The order of the levels of a charge screened by an exponential cloud

In the continuum in three dimensions, H = −½∇² + V(r) in atomic units, with V(r) = −(1/r + 0.02)e^(−0.04r). A level's label starts with its number of radial nodes plus ℓ + 1. In what order do the lowest levels come, and how short a proof does each step have?

Bounds are rounded outwards (lower ones down, upper ones up), and each staircase's heights away from the curve that it bounds, sometimes with an extra margin. Gaps between levels come from the printed numbers.

At a fixed energy ε, w = √r times the radial function obeys w″ = Qw in the variable ln r, with Q = (ℓ + ½)² + 2r²(V − ε). By Sturm's theorem its zeros count the sector's levels below ε, and raising Q can only remove zeros. So a staircase above Q can prove that one level is below ε, and a staircase below Q that the next is above. The table lists consecutive levels from a validated integration, with the running number of states, not counting spin. It then gives the gap to the next level, between the middles of their intervals and relative to the lower one's binding energy, a separating ε, and the fewest steps found for the two staircases, with at most 60 each and round radii.

level | E between | states | gap | ε | steps
1s | −0.4801 and −0.4800 | 1 | 78% | −0.22 | 5 + 4
2s | −0.1051925 and −0.1051924 | 2 | 0.050% | – | none found
2p | −0.1051398 and −0.1051397 | 5 | 65% | −0.07 | 6 + 6
3s | −0.0363666 and −0.0363665 | 6 | 0.26% | – | none found
3p | −0.0362727 and −0.0362726 | 9 | 0.53% | – | none found
3d | −0.036080 and −0.036079 | 14 | 63% | −0.029 | 8 + 7
4s | −0.013338 and −0.013337 | 15 | 0.91% | – | none found
4p | −0.013216 and −0.013215 | 18 | 1.9% | – | none found
4d | −0.012964 and −0.012963 | 23 | – | – | –

On a step of height ±k², let a be k times its length in ln r. Then y = w′/w becomes k(y + k tanh a)/(k + y tanh a) for +k², and k(y − k tan a)/(k + y tan a) for −k². A finite first step starts w at y = k, and the last step adds a zero if it's entered with y < −k. A wall is an infinitely high step, which starts w at zero or ends the count. Each row gives the radius where a step ends, its height (proved in interval arithmetic), a, the new y and the zeros so far. The proof itself uses unrounded a and y.

For 1s < −0.22, Q = 0.25 + 0.44r² + (−2r − 0.04r²)e^(−0.04r), and a staircase above Q must give at least one zero:
r | height | a | y | zeros
0.38 | 0.26 | – | 0.5099 | 0
0.86 | −0.44 | 0.5418 | 0.07567 | 0
3.3 | −1.11 | 1.417 | −4.588 | 0
6.5 | 7.52 | 1.859 | 3.328 | 1
∞ | wall | – | – | 1

For 2s > −0.22, Q = 0.25 + 0.44r² + (−2r − 0.04r²)e^(−0.04r), and a staircase below Q must give at most one zero:
r | height | a | y | zeros
0.105 | 0.04 | – | 0.2000 | 0
0.41 | −0.49 | 0.9535 | −0.5606 | 0
5.1 | −1.84 | 3.419 | −1.074 | 1
∞ | 2.52 | – | k ≈ 1.587 | 1

For 2p < −0.07, Q = 2.25 + 0.14r² + (−2r − 0.04r²)e^(−0.04r), and a staircase above Q must give at least one zero:
r | height | a | y | zeros
1.3 | 2.26 | – | 1.503 | 0
2.25 | −0.04 | 0.1097 | 0.8103 | 0
3.3 | −1.33 | 0.4417 | 0.1989 | 0
7.8 | −2.39 | 1.330 | −3.998 | 0
14 | 9.22 | 1.776 | 4.647 | 1
∞ | wall | – | – | 1

For 3s > −0.07, Q = 0.25 + 0.14r² + (−2r − 0.04r²)e^(−0.04r), and a staircase below Q must give at most two zeros:
r | height | a | y | zeros
0.1 | 0.05 | – | 0.2236 | 0
0.31 | −0.36 | 0.6788 | −0.2002 | 0
0.72 | −1.1 | 0.8838 | −1.927 | 0
2.65 | −3.79 | 2.537 | −0.3454 | 1
12.5 | −5.32 | 3.578 | −1.527 | 2
∞ | 3.17 | – | k ≈ 1.780 | 2

For 3d < −0.029, Q = 6.25 + 0.058r² + (−2r − 0.04r²)e^(−0.04r), and a staircase above Q must give at least one zero:
r | height | a | y | zeros
2.8 | 6.26 | – | 2.502 | 0
4.4 | 1.42 | 0.5386 | 1.519 | 0
5.8 | −0.65 | 0.2227 | 0.9368 | 0
7.3 | −2.06 | 0.3301 | 0.3636 | 0
13.5 | −3.15 | 1.091 | −2.187 | 0
17.5 | 0.55 | 0.1925 | −4.658 | 0
25.5 | 16.2 | 1.515 | 19.82 | 1
∞ | wall | – | – | 1

For 4s > −0.029, Q = 0.25 + 0.058r² + (−2r − 0.04r²)e^(−0.04r), and a staircase below Q must give at most three zeros:
r | height | a | y | zeros
0.074 | 0.1 | – | 0.3162 | 0
0.225 | −0.2 | 0.4973 | 0.05309 | 0
0.43 | −0.6 | 0.5017 | −0.3583 | 0
0.86 | −1.4 | 0.8201 | −2.409 | 0
3.3 | −5.3 | 3.096 | −2.198 | 1
22.5 | −10.1 | 6.101 | −1.429 | 3
∞ | 3 | – | k ≈ 1.732 | 3